A Landau-level droplet of seven bosons at L = 47 with Coulomb repulsion: bounds from smaller clusters

Seven bosons in the plane are restricted to one Landau level, with orbitals of angular momentum 0, 1, 2, … and total angular momentum L = 47, which leaves 13,534 states. A pair of relative angular momentum m (even) has the energy V_m = (2m − 1)!!/(2m)!!, which is 1/r in the lowest level, scaled. Bound the least interaction energy E.

Bounds are rounded outwards (lower ones down, upper ones up), the certificate's constant down, and the first term of each S(x) up. Gaps come from the printed numbers.

The energy is Σ V_m n_m, where n_m ≥ 0 is the mean number of pairs with that m, so conditions on the n_m bound it from below. The m of the 21 pairs sum to 7/2 times the part of L that isn't in the centre of mass, so Σ m n_m ≤ 7·47/2 = 164.5, a mean m ≤ 47/6. The optimum, on the convex hull of V_m, is n₆ = 1.75 and n₈ = 19.25, with V₆ = 231/1024 and V₈ ≈ 0.1964, so E ≥ 1.75·(231/1024) + 19.25·0.1964 → 4.17.

The guiding-centre structure factor at wave number √x is a mean square. Averaged over directions, that says S(x) = 3.5 exp(x/2) + Σ n_m L_m(x) ≥ 0, with Laguerre's L_m. With the first term rounded up, that optimum has S(0.4) ≈ 4.28 + 1.75·(−0.398) + 19.25·(−0.487) ≈ −5.8. Imposing it at 19 points up to x = 5 gives 4.78, at n₂ ≈ 0.244, n₄ ≈ 12.98, n₁₄ ≈ 6.17 and n₁₆ ≈ 1.61 (rounded afterwards). The rounded certificate is V_m ≥ 0.3883 − 0.0164 m + 0.151 L_m(0.5) + 0.000117 L_m(1.2) for m = 0, 2, …, 46, so E ≥ 21·0.3883 − 0.0164·164.5 − 0.151·4.5 − 0.000117·6.38 ≥ 4.77. The unrounded certificate, which isn't printed, proves the stronger 4.78.

Clusters give another bound. Let e_k(M) be the least energy of k particles with angular momentum M. Any k of the seven have the same energy per pair as the whole, and a mean internal M ≤ 47(k − 1)/6, so the lower convex hull of e_k over all M ≤ 47 bounds that energy. Only M near the mean are listed, but the hull also takes in the others, bounded by diagonalization or by the hull for k − 1.
k = 3, mean M ≤ 47/3: for M = 11 to 20, e₃ ≥ 0.7854, 0.6984, 0.6984, 0.6811, 0.6234, 0.6234, 0.6119, 0.5682, 0.5682, 0.5596. The hull rests on M = 15 and 18, so E ≥ (21/3)·[(7/9)·0.6234 + (2/9)·0.5682] ≥ 4.27.
k = 4, mean M ≤ 47/2: for M = 19 to 28, e₄ ≥ 1.4919, 1.3977, 1.3977, 1.3721, 1.348, 1.2702, 1.2702, 1.2504, 1.2298, 1.1731. The hull rests on M = 20 and 24, so E ≥ (21/6)·[(1/8)·1.3977 + (7/8)·1.2702] ≥ 4.50.

From above, the best single configuration, in the orbitals 1² 7⁴ 17¹ (exponents are occupations), has n₀, n₂, …, n₁₄ ≈ 2.42, 5.57, 0.92, 4.73, 1.63, 0.95, 1.24, 1.76 and, from all its unrounded n_m, E ≤ 7.01. Diagonalization gives 0.003, 4.75, 3.56, 3.09, 2.54, 1.68, 1.21, 1.18 and E ≤ 5.02.
bound | largest matrix | E ≥ | gap/5.02 | time
pairs | 1 | 4.17 | 17% | –
pairs and S(x) | 1 | 4.78 | 4.8% | 10 ms
k = 3 | 44 | 4.27 | 15% | 10 ms
k = 4 | 378 | 4.50 | 10% | 0.1 s

For L = 44 to 49, the best of these methods, rerun at each L, put E in [4.96, 5.23], [4.90, 5.17], [4.84, 5.10], [4.78, 5.02], [4.72, 4.95], [4.67, 4.91].